Ground-state bootstrap of three coupled Kerr oscillators with one-photon driving

Bosonic modes a, b and c have, with no cut-off on the number of quanta,
  H = a†²a² − a†a − (a† + a) + b†²b² − b†b − (b† + b) + c†²c² − c†c − (c† + c) − 0.5(a†b + b†a) − 0.5(b†c + c†b) − 0.5(a†c + c†a).
Bound its lowest eigenvalue E₀ on both sides.

Bounds, including derived ones, are rounded outwards (lower ones down, upper ones up). Widths and growth factors come from the printed numbers, and keep two significant digits.

Means are taken in a ground state, averaged over (b, c) → (c, b), (a, b) → (b, a) and complex conjugation, so they are real. The equations of motion are
  [a, H] = 2a†a² − a − 0.5b − 0.5c − 1
  [b, H] = 2b†b² − 0.5a − b − 0.5c − 1
  [c, H] = 2c†c² − 0.5a − 0.5b − c − 1
Stationarity, ⟨[O, H]⟩ = 0, gives
  O = a: 2⟨a†a²⟩ − ⟨a⟩ − 0.5⟨b⟩ − 0.5⟨c⟩ − 1 = 0
  O = a²: 4⟨a†a³⟩ − ⟨ab⟩ − ⟨ac⟩ − 2⟨a⟩ = 0
  O = ab: 2⟨a†a²b⟩ + 2⟨b†ab²⟩ − 0.5⟨a²⟩ − 2⟨ab⟩ − 0.5⟨ac⟩ − 0.5⟨b²⟩ − 0.5⟨bc⟩ − ⟨a⟩ − ⟨b⟩ = 0
  O = b: 2⟨b†b²⟩ − 0.5⟨a⟩ − ⟨b⟩ − 0.5⟨c⟩ − 1 = 0
  O = c: 2⟨c†c²⟩ − 0.5⟨a⟩ − 0.5⟨b⟩ − ⟨c⟩ − 1 = 0
No operator lowers the ground energy, so ⟨O†[H, O]⟩ ≥ 0:
  O = a: −2⟨a†²a²⟩ + ⟨a†a⟩ + 0.5⟨b†a⟩ + 0.5⟨c†a⟩ + ⟨a⟩ ≥ 0
  O = a†: 2⟨a†²a²⟩ + 3⟨a†a⟩ − 0.5⟨b†a⟩ − 0.5⟨c†a⟩ − ⟨a⟩ − 1 ≥ 0
  O = a†a: 0.5⟨b†a⟩ + 0.5⟨c†a⟩ + ⟨a⟩ ≥ 0
  O = a†b: 2⟨a†²b†a²b⟩ − 2⟨a†b†²ab²⟩ + 0.5⟨a†b†a²⟩ + 4⟨a†b†ab⟩ + 0.5⟨a†c†ab⟩ − 0.5⟨b†²ab⟩ − 0.5⟨b†c†ab⟩ − 2⟨b†²b²⟩ + ⟨a†ab⟩ − ⟨b†ab⟩ + 0.5⟨b†a⟩ + 0.5⟨c†b⟩ + ⟨b⟩ ≥ 0

By themselves, squares O†O with O above degree 2 add nothing, since their leading terms can't cancel. They count in the rows that impose both ⟨O†O⟩ ≥ 0 and ⟨O†[H, O]⟩ ≥ 0. The table has the least and greatest ⟨H⟩ that the constraints allow, for all O up to a degree, from exactly checked semidefinite duals. The width between them is relative to 1.71, the best upper bound's gain over the best coherent state, whose energy is about −9.621.

constraints | free moments | lower | upper | width | seconds
squares only | 28 | −11.3410 | none | — | 0.05
both, degree 2 | 44 | −11.3408 | −7.25 | 2.4 | 0.2
both, degree 3 | 155 | −11.333333 | −11.3283 | 0.0029 | 7

A trial state with 18 oscillator states a mode gives E₀ ≤ −11.333309. With constraints left out at degree 3, each bound's distance from the opposite end of the best interval, [−11.333333, −11.333309], grows by the factor in brackets:

restriction | lower | upper
O above degree 2 only annihilates | −11.3384 (×210) | −9.31 (×400)
O above degree 2 has at most one creation operator | −11.3362 (×120) | −10.98 (×70)
no O above degree 2 mixes modes | −11.33426 (×40) | −10.65 (×140)
⟨O†[H, O]⟩ ≥ 0 only to degree 2, stationarity kept | −11.33417 (×36) | −11.16 (×34)
⟨O†O⟩ only to degree 2 | −11.3384 (×210) | −11.12 (×42)

With ⟨H⟩ at most the trial state's energy, the constraints bound other means, beside uncertified values.

mean of | certified at degree 3 | an optimum with squares only
a†a | [1.69272, 1.69277] | 1.69
a†²a² | [1.91416, 1.91429] | 1.91
a† + a | [2.43893, 2.43899] | 2.44
a†² + a² | [2.21779, 2.21786] | 2.21
a†b + b†a | [3.12054, 3.12063] | 3.12
a†b† + ab | [2.79055, 2.79067] | 2.78
a†b†ab | [2.76282, 2.76299] | 2.77

The best coherent state, rounded to a = 1.2, b = 1.2 and c = 1.2, gives E₀ ≤ −9.619. The ratio ⟨a†²a²⟩/⟨a†a⟩² is in [0.6680, 0.6681], so the number distribution is narrower than Poisson's. The variance of a + a† is in [0.6545, 0.6551], below the vacuum's 1. The covariance of a†a and b†b is negative, in [−0.10266, −0.10231].